How much charge puts CB¹⁰⁺'s 4fφ level at −3.125?

An electron in ℝ³ has H = −½Δ − λ(6/r_A + 5/r_B) in atomic units, with A and B fixed 0.6 apart. 4fφ is the lowest level with axial angular momentum 3. We enclose the coupling λ at which its energy is −3.125.

Bounds are rounded outwards (lower ones down, upper ones up), and the denominator ⟨P·WP⟩ is rounded down. Gaps come from the printed bounds.

Put ξ = (r_A+r_B)/0.6, η = (r_B−r_A)/0.6 and ψ = (x+iy)³e^(−0.75ξ)P(ξ,η), with AB along z. Times 2r_Ar_B, the equation becomes LP = λWP, with W = 6.6ξ + 0.6η ≥ 6 and
LP = −(ξ²−1)(P_ξξ − 1.5P_ξ) − 8ξ(P_ξ − 0.75P) − (1−η²)(P_ηη − 0.5625P) + 8ηP_η.
L is symmetric for the weight [(ξ²−1)(1−η²)]³e^(−1.5ξ), under which ξ and η are independent, with ⟨ξ⟩ = 2147/435, ⟨ξ²⟩ = 35657/1305, ⟨ξ³⟩ = 73171/435, ⟨ξ⁴⟩ = 1490489/1305, ⟨η²⟩ = 1/9, ⟨η⁴⟩ = 1/33, ⟨η⁶⟩ = 5/429 and ⟨η⁸⟩ = 7/1287.

λ is the lowest eigenvalue of this problem, and Temple's bound needs a floor ρ under the second. The values of 1/λ are the eigenvalues of the attraction relative to −½Δ + 3.125. For one charge Z they are (2/5)Z times 1/4 (once), 1/5, 1/6, …, from hydrogen's levels at m = 3. By Weyl's inequality, the sum's second is at most A's second plus B's first. So 1/λ₂ ≤ (12/5)(1/5) + (2)(1/4), and ρ = 50/49 will do. Adding the two top ones already gives λ ≥ 10/11.

L acts as
L(1) = 0.5625 + 6ξ − 0.5625η²,
L(η) = 8.5625η + 6ξη − 0.5625η³,
L(ξ) = −1.5 − 7.4375ξ + 7.5ξ² − 0.5625ξη²,
L(η²) = −2 + 18.5625η² + 6ξη² − 0.5625η⁴,
so P = 80 + ξ + 6η + 3η² has LP = 37.5 + 472.5625ξ + 51.375η + 7.5ξ² + 36ξη + 10.6875η² + 17.4375ξη² − 3.375η³ − 1.6875η⁴ and WP = 528ξ + 48η + 6.6ξ² + 40.2ξη + 3.6η² + 19.8ξη² + 1.8η³.
Then ⟨P·LP⟩/⟨P·WP⟩ ≈ 222277.8/240510.1, the mean, is between 0.92419 and 0.9242, so λ ≤ 0.9242. The residual f = LP − 0.92WP is
37.5 − 13.1975ξ + 7.215η + 1.428ξ² − 0.984ξη + 7.3755η² − 0.7785ξη² − 5.031η³ − 1.6875η⁴.
Averaged over η, f² is about 1469.1 − 1018.2ξ + 285.88ξ² − 37.939ξ³ + 2.0392ξ⁴, and its exact coefficients give ⟨f²⟩ ≤ 203. The variance is at most ⟨f²/W⟩/⟨P·WP⟩, and W ≥ 6 puts that under 203/(6×240510.1) ≤ 0.000141. Temple's bound, mean − variance/(ρ − mean), is λ ≥ 0.92419 − 0.000141/(50/49 − 0.9242) ≥ 0.9227.

Goerisch's device recovers what W ≥ 6 wastes: for any polynomial w, ⟨f²/W⟩ ≤ 2⟨fw⟩ − ⟨Ww²⟩ + ⟨(f−Ww)²⟩/6. From 33.9 at w = 0, the best w of degrees (0,1) in ξ and η gives 11.3 (λ ≥ 0.92370), (1,2) gives 9.06 (λ ≥ 0.92379), (1,4) gives 9.05 (λ ≥ 0.92379), (2,6) gives 6.30 (λ ≥ 0.92391) and (4,8) gives 5.51 (λ ≥ 0.92395).

At w = 0, dropping any term but the 80 from 80 + ξ + 6η + 3η² leaves [0.9210, 0.9244] without 6η, [0.9224, 0.9243] without ξ and [0.9223, 0.9243] without 3η².

Lehmann's method maximizes Temple's bound over all P of given degrees in ξ and η, still with ρ = 50/49. The small w has the same degrees as P, and the large w, which the gap refers to, one more in ξ and two more in η. Each row raises whichever degree turns out to help more.
degrees | λ ≥ (small w) | λ ≥ (large w) | λ ≤ | gap/λ | time
(0,0) | 0.92091 | 0.92344 | 0.92445 | 0.11% | 2 ms
(1,0) | 0.92204 | 0.92381 | 0.92434 | 0.057% | 3 ms
(1,1) | 0.92366 | 0.92404 | 0.92421 | 0.018% | 6 ms
(2,1) | 0.923815 | 0.924105 | 0.924197 | 0.010% | 20 ms
(2,2) | 0.924140 | 0.924164 | 0.924186 | 0.0024% | 40 ms
(3,2) | 0.9241720 | 0.9241781 | 0.9241843 | 0.00067% | 40 ms
(4,2) | 0.9241799 | 0.9241820 | 0.9241841 | 0.00023% | 60 ms
(5,2) | 0.92418224 | 0.92418323 | 0.92418403 | 8.7×10⁻⁵% | 90 ms

By scaling, charges 6 and 5 at the distance 0.6λ have the energy (−3.125)/λ². By the virial theorem, distance times energy falls as they part, so CB¹⁰⁺ at 0.6 has 4fφ below (−3.125)/0.924185 ≤ −3.381.